Ground state of a quantum tree with six Dirichlet ends

The wires are AB, BD, BE, FH, GJ, HK, AO, DO, GO of length 2; FO of length 3; AC, DG, EF, HI, BO, EO of length 6. On each, the Hamiltonian is −d²/dx². At an end marked O, ψ = 0. At the vertices A to K, ψ is continuous and its outgoing slopes add up to zero. Bound the lowest level λ₁.

Bounds are rounded outwards (lower ones down, upper ones up), and the tabulated energies are rounded up. Gaps come from the printed bounds.

The total length is 57, and cutting AC, FH, GJ, HI or HK would isolate a part from O, so rearrangement onto an interval with one free end gives λ₁ ≥ π²/12996 ≥ 0.000759.

The torsion function w solves −w″ = 1. Its vertex values, named after the vertices, obey Σ(own − neighbour's)/ℓ = Σℓ/2, summed over a vertex's wires, of lengths ℓ:

7A − 3B − C = 30
−3A + 10B − 3D − 3E = 36
−A + C = 18
−3B + 7D − G = 30
−3B + 5E − F = 42
−E + 6F − 3H = 33
−D + 7G − 3J = 30
−3F + 7H − I − 3K = 30
−H + I = 18
−G + J = 2
−H + K = 2

So (A, B, C, D, E, F, G, H, I, J, K) = (5211, 6198, 9963, 4280, 8001, 10323, 3446, 15075, 19827, 3974, 15603)/264.

wire | ℓ | w, with x from the first end | maximum | ∫w | ∫w²
AB | 2 | 1737/88 + 505x/176 − x²/2 | 1033/44 at B | 43.88 | 965
AC | 6 | 1737/88 + 6x − x²/2 | 37.74 at C | 8379/44 | 6217
BD | 2 | 1033/44 − 695x/264 − x²/2 | 1033/44 at B | 40.36 | 823
BE | 2 | 1033/44 + 777x/176 − x²/2 | 30.31 at E | 54.45 | 1490
DG | 6 | 535/33 + 653x/264 − x²/2 | 19.27 at x = 653/264 | 4655/44 | 1881
EF | 6 | 2667/88 + 393x/88 − x²/2 | 40.28 at x = 393/88 | 4977/22 | 8579
FH | 2 | 3441/88 + 10x − x²/2 | 57.10 at H | 96.87 | 4746
GJ | 2 | 1723/132 + 2x − x²/2 | 15.05 at J | 633/22 | 415
HI | 6 | 5025/88 + 6x − x²/2 | 75.10 at I | 18243/44 | 28824
HK | 2 | 5025/88 + 2x − x²/2 | 59.10 at K | 116.87 | 6830
AO | 2 | 1737/88 − 1561x/176 − x²/2 | 19.74 at A | 20.41 | 273
BO | 6 | 1033/44 − 241x/264 − x²/2 | 1033/44 at B | 3891/44 | 1590
DO | 2 | 535/33 − 469x/66 − x²/2 | 535/33 at D | 557/33 | 186
EO | 6 | 2667/88 − 361x/176 − x²/2 | 30.31 at E | 108.92 | 2447
FO | 3 | 3441/88 − 1015x/88 − x²/2 | 39.10 at F | 60.90 | 1619
GO | 2 | 1723/132 − 1459x/264 − x²/2 | 13.05 at G | 13.72 | 123

For a positive function, the least value of −w″/w is a lower bound (Barta), so λ₁ ≥ 1/max w ≥ 0.01331. As a trial state, w gives λ₁ ≤ ∫w/∫w² ≈ 1627.5/67008, at most 0.02429.

Grounding one more vertex (ψ = 0 there) gives a lowest level of at most λ₂. The new torsion function peaks at 73.22 for A, 981/14 for B, 74.47 for C, 73.52 for D, 65 for E, 36 for F, 74.88 for G, 36.07 for H, 36.83 for I, 74.99 for J and 36.57 for K. With F grounded it has A = 2826/161, B = 3076/161, C = 5724/161, D = 6892/483, E = 3198/161, G = 6070/483, H = 18, I = 36, J = 7036/483, K = 20 and peaks at I, so Barta gives λ₂ ≥ 0.0277.

The energy of w is 1627.5/67008 ≈ 0.024288, and its variance is 57/67008 − 0.024288² ≈ 0.0002607. Temple's bound is 0.024288 − 0.0002607/(0.0277 − 0.024288), which leaves nothing. Each further step solves −v″ = w and replaces w by v. The table gives its energy and variance, and Temple's bound both with λ₂ ≥ 0.0277 and with λ₂ ≥ 0.0423, which an exact count of levels proves.

step | upper | variance | lower, with 0.0277 | with 0.0423 | smaller gap/upper | time so far
1 | 0.02429 | 0.0002607 | no bound | 0.00981 | 60% | <1 ms
2 | 0.019836 | 2.51×10⁻⁵ | 0.01664 | 0.01871 | 5.7% | 2 ms
3 | 0.01911 | 4.07×10⁻⁶ | 0.01863 | 0.01893 | 0.94% | 4 ms
4 | 0.0189802 | 7.43×10⁻⁷ | 0.018894 | 0.018948 | 0.17% | 7 ms

With the bound on λ₂ at 2.23 times the last energy, this converges slowly. On a wire of length ℓ, a solution of energy k² is fixed by its end values, which allows an exact count. The number of levels below k² is Σ⌊kℓ/π⌋ plus the number of negative Gaussian pivots of the vertex matrix with diagonal Σ cot kℓ and off-diagonals −1/sin kℓ.

Here every kℓ is below π, so only the pivots count.

k | pivots, A to K | count
0.1376 | 8.01, 9.86, 0.652, 6.55, 3.60, 6.23, 7.70, 5.83, 0.605, 1.78, 0.0016 | 0
0.1377 | 8.00, 9.85, 0.651, 6.54, 3.60, 6.23, 7.69, 5.83, 0.604, 1.78, −0.0013 | 1

The count alone gives 0.018933 ≤ λ₁ ≤ 0.018962. The iteration's best lower bound is sharper, so in all 0.018948 ≤ λ₁ ≤ 0.018962.